A ground-state bootstrap for the XZ chain with second-neighbour bonds

Each site n ∈ ℤ has a spin ½, with Pauli matrices Xₙ, Yₙ, Zₙ, and

H = Σₙ [−XₙXₙ₊₁ − 1.5 ZₙZₙ₊₁ + 1.5 (XₙXₙ₊₂ + ZₙZₙ₊₂)].

Without a trial state, bound ⟨XₙXₙ₊₂⟩ and the energy per site, e, in every translation-invariant ground state.

Bounds are rounded outwards (lower ones down, upper ones up). Widths and percentages come from the printed bounds.

A ground state is stationary and no local operator A can lower its energy, so ⟨[H, A]⟩ = 0 and ⟨A†[H, A]⟩ ≥ 0. Here

[H, Xₙ] = 2i(−1.5Zₙ₋₁Yₙ − 1.5YₙZₙ₊₁ + 1.5Zₙ₋₂Yₙ + 1.5YₙZₙ₊₂),
[H, Yₙ] = 2i(−Xₙ₋₁Zₙ + 1.5Zₙ₋₁Xₙ + 1.5XₙZₙ₊₁ − ZₙXₙ₊₁ + 1.5Xₙ₋₂Zₙ − 1.5Zₙ₋₂Xₙ − 1.5XₙZₙ₊₂ + 1.5ZₙXₙ₊₂),
[H, Zₙ] = 2i(Xₙ₋₁Yₙ + YₙXₙ₊₁ − 1.5Xₙ₋₂Yₙ − 1.5YₙXₙ₊₂).

A semidefinite program over locally translation-invariant density matrices on four spins gives only ⟨XₙXₙ₊₂⟩ ≤ 1. Each line adds one equation, or the real part of one inequality, rescaled and with its strings translated to the origin. It was picked for its gain and brevity, from up to 12 violated ones tried at that step. Its value at the previous optimum and the program's new bound follow. Any last steps that gained almost nothing are left out.
- A = Z₁Z₂: ⟨X₁X₂ − 3X₁X₃⟩ ≥ 0 (was −3.00), and now ⟨XₙXₙ₊₂⟩ ≤ 0.201.
- A = Y₁Y₂ − Z₁Z₂: ⟨2X₁X₂ − 3Z₁Z₂ + 8X₁X₃ + 6Z₁Z₃ + 6X₁X₄⟩ ≤ 0 (was 3.55), and now ⟨XₙXₙ₊₂⟩ ≤ 0.200.
- A = Y₁Y₂ − 3Z₁Z₂: ⟨2X₁X₂ + 3Z₁Z₂ − 48X₁X₃ − 6Z₁Z₃ − 18X₁X₄⟩ ≥ 0 (was −3.40), and now ⟨XₙXₙ₊₂⟩ ≤ 0.180.

Starting afresh from e ≤ 3.846:
- A = X₁ + iY₁Z₂: ⟨2X₁X₂ + 9Z₁Z₂ − 6X₁X₃ − 9Z₁Z₃ + 3Z₁Z₄⟩ ≥ 3 (was −21.03), and now e ≤ 0.320.
- A = Z₁ − 2iX₁Y₂ − 2iY₁X₂: ⟨24X₁X₂ − 8Y₁Y₂ − 4Z₁Z₂ − 31X₁X₃ − 24Z₁Z₃ + 6X₁X₄ − 24Z₁Z₄⟩ ≥ 4 (was −43.31), and now e ≤ −0.107.
- A = 2Z₁ − 2Z₂ + iX₁Y₂: ⟨24X₁X₂ + 8Y₁Y₂ + 7Z₁Z₂ − 31X₁X₃ − 6Z₁Z₃ + 6X₁X₄⟩ ≥ 4 (was −19.55), and now e ≤ −0.152.
The short conditions tried left ⟨XₙXₙ₊₂⟩ ≥ −1 almost or wholly unchanged.

The state may be averaged over complex conjugation and over the Pauli strings that commute with H, which settles many equations. With the remaining ones that fit the window (for single strings A within it), and the inequalities of all A on k adjacent spins, the bounds are as follows. Widths are those of e, relative to the estimate |e| ≈ 1.99264 from the trial state below.

spins | k | equations | ⟨XₙXₙ₊₂⟩ | e | width / |e| | time
3 | 1 | 0 | −1 to 0.501 | −3.001 to 0.001 | 151% | 0.05 s
4 | 2 | 0 | −1 to 0.167 | −3.001 to −0.513 | 125% | 0.08 s
5 | 3 | 6 | −0.939 to 0.079 | −2.206 to −0.846 | 68% | 0.3 s
6 | 4 | 18 | −0.895 to −0.125 | −2.1841 to −1.242 | 47% | 6 s

A matrix-product state of bond dimension 32 has ⟨XₙXₙ₊₂⟩ = −0.6167 and proves e ≤ −1.99264. On six spins:

conditions | ⟨XₙXₙ₊₂⟩
equations only | −0.919 to 0.908
equations, k = 1 | −0.919 to 0.461
equations, k = 2 | −0.919 to 0.153
equations, k = 3 | −0.909 to 0.062
equations, k = 4 | −0.895 to −0.125
e ≤ −1.99264 only | −0.928 to −0.319
equations, k = 4, e ≤ −1.99264 | −0.885 to −0.355

The interval from commutators, of width 0.770, is 1.3 times wider than the one from the trial energy, of width 0.609. On six spins positivity alone gives e ≥ −2.1940, and commutators raise that to −2.1841, closing about 5% of its gap to −1.99264. Without a trial state, the best bounds are −0.895 ≤ ⟨XₙXₙ₊₂⟩ ≤ −0.125 and −2.1841 ≤ e ≤ −1.242. They come from the first table's row for six spins. The programs' certificates are not printed.